Weighted Anderson clusters for a spin-½ Heisenberg strip with four sites, one square and two pendant spins per cell

Each cell n ∈ ℤ has spins aₙ, bₙ, cₙ and dₙ of length ½ (ħ = 1), and

H = Σₙ [1.5 (aₙ·bₙ + cₙ·dₙ) + bₙ·cₙ + bₙ·bₙ₊₁ + cₙ·cₙ₊₁].

Bound the ground-state energy per cell, e, by sharing each coupling among its copies in a finite cluster, equally and then optimally.

Gaps and percentage ranges come from the printed, rounded bounds, and the ranges are rounded outwards (lower ends down, upper ends up).

If the translates of K add up to H, then e is at least K's lowest level. All bounds are verified and rounded outwards. On the consecutive sites b₁, c₁, d₁, a₂, b₂, c₂ (written b₁…c₂), equal shares give

K = (3/2) (a₂·b₂ + c₁·d₁) + (1/2) (b₁·c₁ + b₂·c₂) + b₁·b₂ + c₁·c₂.

The sectors of K begin at −2.397 for total spin 0 (5 multiplets), −2.69703 for 1 (9), −0.75 for 2 (5) and 1.5 for 3 (1). So e ≥ −2.698.

On a₁…c₂, equal shares give

K = (3/4) (a₁·b₁ + a₂·b₂) + (3/2) c₁·d₁ + (1/2) (b₁·c₁ + b₂·c₂) + b₁·b₂ + c₁·c₂.

The sectors of K begin at −2.676 for total spin ½ (14 multiplets), −2.239 for 3/2 (14), −0.692 for 5/2 (6) and 1.5 for 7/2 (1). So e ≥ −2.676.

The lowest multiplet has ⟨a₁·b₁⟩ = −0.60 and ⟨a₂·b₂⟩ = −0.54; ⟨b₁·c₁⟩ = −0.13 and ⟨b₂·c₂⟩ = −0.28. To first order, moving part of a positive coupling to a copy with a higher mean raises the level, though the joint optimum need not follow this for every copy. Optimizing and rounding gives

K = a₁·b₁ + 0.5 a₂·b₂ + 1.5 c₁·d₁ + 0.9 b₁·c₁ + 0.1 b₂·c₂ + b₁·b₂ + c₁·c₂.

The sectors of K begin at −2.654 for total spin ½, −2.275 for 3/2, −0.950 for 5/2 and 1.5 for 7/2. So e ≥ −2.654.

Matrix-product states of bond dimension χ give e ≤ −2.283 (χ = 2), −2.380 (χ = 4), −2.460 (χ = 8) and −2.469 (χ = 16 to 48). For 12 of the 27 clusters tried, picked by their results, the table has the lower bound with equal shares, that level's total spin, and the bound with optimized shares. A gap is the distance to −2.469 as a fraction of |e| ≈ 2.469.

cluster | spins | states | equal shares | total spin | gap | optimized | gap | time
b₁…c₂ | 6 | 64 | −2.698 | 1 | 9.3% | −2.698 | 9.3% | 0.01 s
a₁…c₂ | 7 | 128 | −2.676 | ½ | 8.4% | −2.654 | 7.5% | 0.02 s
a₁…d₂ | 8 | 256 | −2.647 | 0 | 7.2% | −2.647 | 7.2% | 0.01 s
b₁…b₃ | 9 | 512 | −2.646 | ½ | 7.2% | −2.577 | 4.4% | 0.07 s
a₁…b₃ | 10 | 1024 | −2.613 | 0 | 5.8% | −2.572 | 4.2% | 0.1 s
b₁…c₃ | 10 | 1024 | −2.616 | 0 | 6.0% | −2.524 | 2.2% | 0.2 s
c₁…d₃ | 10 | 1024 | −2.613 | 0 | 5.8% | −2.572 | 4.2% | 0.1 s
d₁…a₄ | 10 | 1024 | −2.647 | degenerate | 7.2% | −2.647 | 7.2% | 0.02 s
a₁…c₃ | 11 | 2048 | −2.574 | ½ | 4.3% | −2.504 | 1.4% | 0.2 s
a₁…d₃ | 12 | 4096 | −2.553 | 0 | 3.4% | −2.503 | 1.4% | 0.3 s
b₁…b₄ | 13 | 8192 | −2.570 | ½ | 4.1% | −2.495 | 1.1% | 0.5 s
b₁…c₄ | 14 | 16384 | −2.546 | 1 | 3.1% | −2.485 | 0.65% | 1 s

So −2.485 ≤ e ≤ −2.469. The lower bound comes from the row b₁…c₄, whose shares are listed below. Optimized, b₁…c₃ already beats the −2.546 of 14 spins with equal shares. The cluster d₁…a₄, which cuts c₁·d₁, b₁·b₂, c₁·c₂ on the left and a₄·b₄, b₃·b₄, c₃·c₄ on the right, leaves an optimized gap of 0.178, which is 3.2 times the 0.055 of b₁…c₃, which cuts a₁·b₁, b₀·b₁, c₀·c₁ on the left and c₃·d₃, b₃·b₄, c₃·c₄ on the right. On a₁…c₃ optimizing gains 0.070. With the rest kept equal, reweighting aₙ·bₙ and cₙ·dₙ alone recovers 34% of the unrounded gain; bₙ·cₙ, bₙ·bₙ₊₁ and cₙ·cₙ₊₁ alone, 42% (separate gains need not add up).

On b₁…c₄, the rounded shares below, listed from left to right, prove e ≥ −2.485. At the optimum, some state of the lowest level gives all copies of a term one mean. The means are uncertified.

term | copies' means at equal shares | new shares | common mean at the optimum | trial state
aₙ·bₙ | −0.60, −0.67, −0.66 | 0.68, 0.77, 0.05 | −0.654 | −0.668
cₙ·dₙ | −0.66, −0.67, −0.60 | 0.05, 0.77, 0.68 | −0.654 | −0.668
bₙ·cₙ | −0.23, −0.14, −0.14, −0.23 | 0, 0.5, 0.5, 0 | −0.172 | −0.162
bₙ·bₙ₊₁ | −0.33, −0.16, −0.17 | 0.22, 0.5, 0.28 | −0.175 | −0.152
cₙ·cₙ₊₁ | −0.17, −0.16, −0.33 | 0.28, 0.5, 0.22 | −0.175 | −0.152

The classical energy is −1.5, so fluctuations deepen it by 64.6 to 65.7%. Linear spin-wave theory gives −2.1861, above [−2.485, −2.469].

With coupling J on bₙ·cₙ, bₙ·bₙ₊₁ and cₙ·cₙ₊₁, the cluster a₁…c₂ has these rounded best shares. The upper bounds use χ ≤ 16.

J | equal-share bound | shares of aₙ·bₙ | bₙ·cₙ | e ≥ | e ≤
0.25 | −2.273 | 1.24, 0.26 | 0.22, 0.03 | −2.2712 | −2.2622
0.5 | −2.348 | 1.2, 0.3 | 0.45, 0.05 | −2.341 | −2.300
1.5 | −3.194 | 0.75, 0.75 | 1.25, 0.25 | −3.170 | −2.761
2 | −3.820 | 0.75, 0.75 | 1.5, 0.5 | −3.800 | −3.157